Ising model on the hcp lattice, with J₁, J₁′, J₂ and Y

The infinite hcp lattice consists of the integer points (x, y, z) with x − y ≡ 0 mod 3 for even z and x − y ≡ 1 mod 3 for odd z, with metric R² = x² + xy + y² + 2z². Each site has a spin σ = ±1, and H = Σ J σᵢσⱼ + Σ Y σᵢσⱼσₖσₗ, counting each pair once, with couplings labelled by symmetry class. Y acts on every image of the regular tetrahedron (2,−1,0), (0,0,0), (1,1,0), (1,0,1) (2 per site).

class | R² | example | pairs per site
1 | 3 | (0,0,0) to (1,1,0), Δz = 0 | 3
1′ | 3 | (0,0,0) to (1,0,1), Δz = ±1 | 3
2 | 6 | (0,0,0) to (0,2,1) | 3

Bound the ground-state energy per site, E₀, for (J₁, J₁′, J₂, Y) = (6, 1, −2, 3), (10, −4, −3, 3), (4, 3, 1, −2), (3, 1, 2, −1) and (5, 2, −1, −1).

With spatial averages C = ⟨σᵢσⱼ⟩ and U = ⟨σᵢσⱼσₖσₗ⟩, the energy per site is E = 3J₁C₁ + 3J₁′C₁′ + 3J₂C₂ + 2YU. An inequality that holds in every state of a small cluster can be averaged over all the cluster's symmetry images. That makes it a linear constraint on these moments in any configuration, periodic or not. Below, a, b, c, … are the values on a cluster's sites, in order, and brackets give the classes of their pairs. Each step adds a constraint that the last optimum violates, and minimizes E again. The steps were picked from a wider search, with the final certificate known.

For (6, 1, −2, 3), E = 18C₁ + 3C₁′ − 6C₂ + 6U. Term by term, E ≥ −33 at the moments (C₁, C₁′, C₂, U) = (−1, −1, 1, −1).
On the equilateral triangle a (0,0,0), b (1,1,0), c (−1,2,0) [all pairs in class 1], ⟨(a+b+c)²⟩ = 3 + 6C₁ ≥ 1, as the sum is odd, so L₁ = 1 + 3C₁ ≥ 0. It was −2 at the last optimum; now linear programming gives E ≥ −21 at (−1/3, −1, 1, −1).
On the equilateral triangle a (0,0,0), b (1,1,0), c (1,0,1) [ab in class 1; ac, bc in 1′], (a+b+c)² ≥ 1 gives L₂ = 1 + C₁ + 2C₁′ ≥ 0. It was −4/3; now E ≥ −19 at (−1/3, −1/3, 1, −1).
On the regular tetrahedron a (2,−1,0), b (0,0,0), c (1,1,0), d (1,0,1) [ab, ac, bc in 1; ad, bd, cd in 1′; abcd in U], ⟨(1−a)(1−b)(1−c)(1−d) + (1+a)(1+b)(1+c)(1+d)⟩ = 2 + 6C₁ + 6C₁′ + 2U, so L₃ = 1 + 3C₁ + 3C₁′ + U ≥ 0. It was −2; now E ≥ −17 at (−1/3, 1/3, 1, −1).
On (0,0,0), (1,1,0), (0,2,1) [ab in 1; bc in 1′; ac in 2], (a+b−c)² ≥ 1 gives L₄ = 1 + C₁ − C₁′ − C₂ ≥ 0. It was −2/3; now E ≥ −13 at (−1/3, 1/3, 1/3, −1).
On a (0,0,0), b (1,1,0), c (−1,2,0), d (1,0,1), e (0,2,1) [ab, ac, bc, de in 1; ad, bd, be, ce in 1′; ae, cd in 2], ⟨(a+b+c−d−e)²⟩ = 5 + 8C₁ − 8C₁′ − 4C₂ ≥ 1, so L₅ = 1 + 2C₁ − 2C₁′ − C₂ ≥ 0. It was −2/3; now E ≥ −12 at (0, 0, 1, −1).
The certificate is E + 12 = (7/2)L₃ + (15/4)L₅ + (9/4)(1 − C₂) + (5/2)(1 + U), in which no term is negative. From above, a search of periodic cells suggests σ = +1 only at (0,0,0), (0,2,1), with periods (0,0,2), (2,2,0), (−2,4,0) (8-site cell, D0₁₉ order). Per cell 12 of 24, 12 of 24 and 0 of 24 pairs are antiparallel, which matches the optimum, so E₀ = −12.
Relative to the ordering energy (a uniformly random configuration’s energy minus this one’s), 12, the gap went 175%, 75%, 58%, 42%, 8.3%, 0, and dropping one constraint reopens it to 58% (L₃) or 8.3% (L₅). For general couplings the multipliers are (J₁ + J₁′)/2 on L₃, (3J₁ − 3J₁′)/4 on L₅, (3J₁′ − 3J₁ − 12J₂)/4 on (1 − C₂) and (4Y − J₁ − J₁′)/2 on (1 + U). Varying Y alone, the proof holds for Y ≥ 7/4. Below 7/4 the structure is beaten by σ = −1 only where x + y ≡ 0 mod 2 (4-site cell, B19 order), with moments (−1/3, −1/3, 1, 1).

For (10, −4, −3, 3), E = 30C₁ − 12C₁′ − 9C₂ + 6U. With L₁ to L₅, E ≥ −17 at (−1/3, 1/3, −1/3, −1).
The certificate is E + 17 = 2L₁ + 2L₃ + 9L₅ + 4(1 + U). Take σ = −1 only where y ≡ 0, 1 mod 4 (8-site cell). Per cell 16 of 24, 8 of 24 and 16 of 24 pairs are antiparallel, which matches the optimum, so E₀ = −17.
Relative to the ordering energy, 17, dropping one constraint reopens the gap to 5.9% (L₁), 24% (L₃) or 47% (L₅). As C₁′ = 1/3 − (1/3)L₁ + (1/3)L₃ − (1/3)(1 + U), any configuration within ε of E₀ has 1/3 − (1/6)ε ≤ C₁′ ≤ 1/3 + (1/6)ε.

For (4, 3, 1, −2), E = 12C₁ + 9C₁′ + 3C₂ − 4U. With L₁ to L₅, E ≥ −14 at (−1/3, −1/3, −1, 1).
On the sites of L₄, (a+b+c)² ≥ 1 gives L₆ = 1 + C₁ + C₁′ + C₂ ≥ 0. It was −2/3; now E ≥ −12 at (−1/3, −1/3, −1/3, 1).
On the sites of L₅, ⟨(a+b+c+d+e)²⟩ = 5 + 8C₁ + 8C₁′ + 4C₂ ≥ 1, so L₇ = 1 + 2C₁ + 2C₁′ + C₂ ≥ 0. It was −2/3; now E ≥ −10 at (−1/3, −1/3, 1/3, 1).
The certificate is E + 10 = (3/2)L₁ + (3/2)L₂ + 3L₇ + 4(1 − U). Take σ = −1 only where y + 2z ≡ 0, 1 mod 4 (8-site cell). Per cell 16 of 24, 16 of 24 and 8 of 24 pairs are antiparallel, which matches the optimum, so E₀ = −10.
Relative to the ordering energy, 10, the gap went 40%, 20%, 0, and dropping one constraint reopens it to 5.0% (L₁) or 20% (L₇). Dropping just L₂ costs nothing. The simpler choice of σ = −1 only where x + y ≡ 0 mod 2 (4-site cell, B19 order) has moments (−1/3, −1/3, 1, 1), so the certificate's nonzero term is L₇ = 2/3, and it lies 3·(2/3) = 2 above the lower bound.

For (3, 1, 2, −1), E = 9C₁ + 3C₁′ + 6C₂ − 2U. With L₁ to L₇, E ≥ −10 at (−1/3, 1/3, −1, 1).
On the sites of L₃, ⟨(1−a)(1−b)(1−c)(1+d) + (1+a)(1+b)(1+c)(1−d)⟩ = 2 + 6C₁ − 6C₁′ − 2U, so L₈ = 1 + 3C₁ − 3C₁′ − U ≥ 0. It was −2; now E ≥ −8 at (0, 0, −1, 1).
The certificate is E + 8 = 3L₇ + L₈ + 3(1 + C₂) + (1 − U). Take σ = −1 only at (0,0,0), (1,0,1), (2,1,1), (1,3,1), with periods (0,0,2), (2,2,0), (−2,4,0) (8-site cell). Per cell 12 of 24, 12 of 24 and 24 of 24 pairs are antiparallel, which matches the optimum, so E₀ = −8.
Relative to the ordering energy, 8, the gap went 25%, 0, and dropping one constraint reopens it to 25% (L₈). Dropping just L₇ costs nothing. For general couplings the multipliers are (3J₁ + 3J₁′)/4 on L₇, (J₁ − J₁′)/2 on L₈, (12J₂ − 3J₁ − 3J₁′)/4 on (1 + C₂) and (J₁′ − J₁ − 4Y)/2 on (1 − U). Varying J₁′ alone, the proof holds for −1 ≤ J₁′ ≤ 3. Below −1 the structure is beaten by σ = −1 only where x + y + z ≡ 0 mod 2 (4-site cell), with moments (−1/3, 1/3, −1, −1).

For (5, 2, −1, −1), E = 15C₁ + 6C₁′ − 3C₂ − 2U. With L₁ to L₈, E ≥ −12 at (−1/3, −1/3, 1, 1).
The certificate is E + 12 = 4L₁ + 3L₂ + 3(1 − C₂) + 2(1 − U). Take σ = −1 only where x + y ≡ 0 mod 2 (4-site cell, B19 order). Per cell 8 of 12, 8 of 12 and 0 of 12 pairs are antiparallel, which matches the optimum, so E₀ = −12.
As C₁′ = −1/3 − (1/6)L₁ + (1/2)L₂, any configuration within ε of E₀ has −1/3 − (1/24)ε ≤ C₁′ ≤ −1/3 + (1/6)ε.

The searches whose results were kept took 1 s.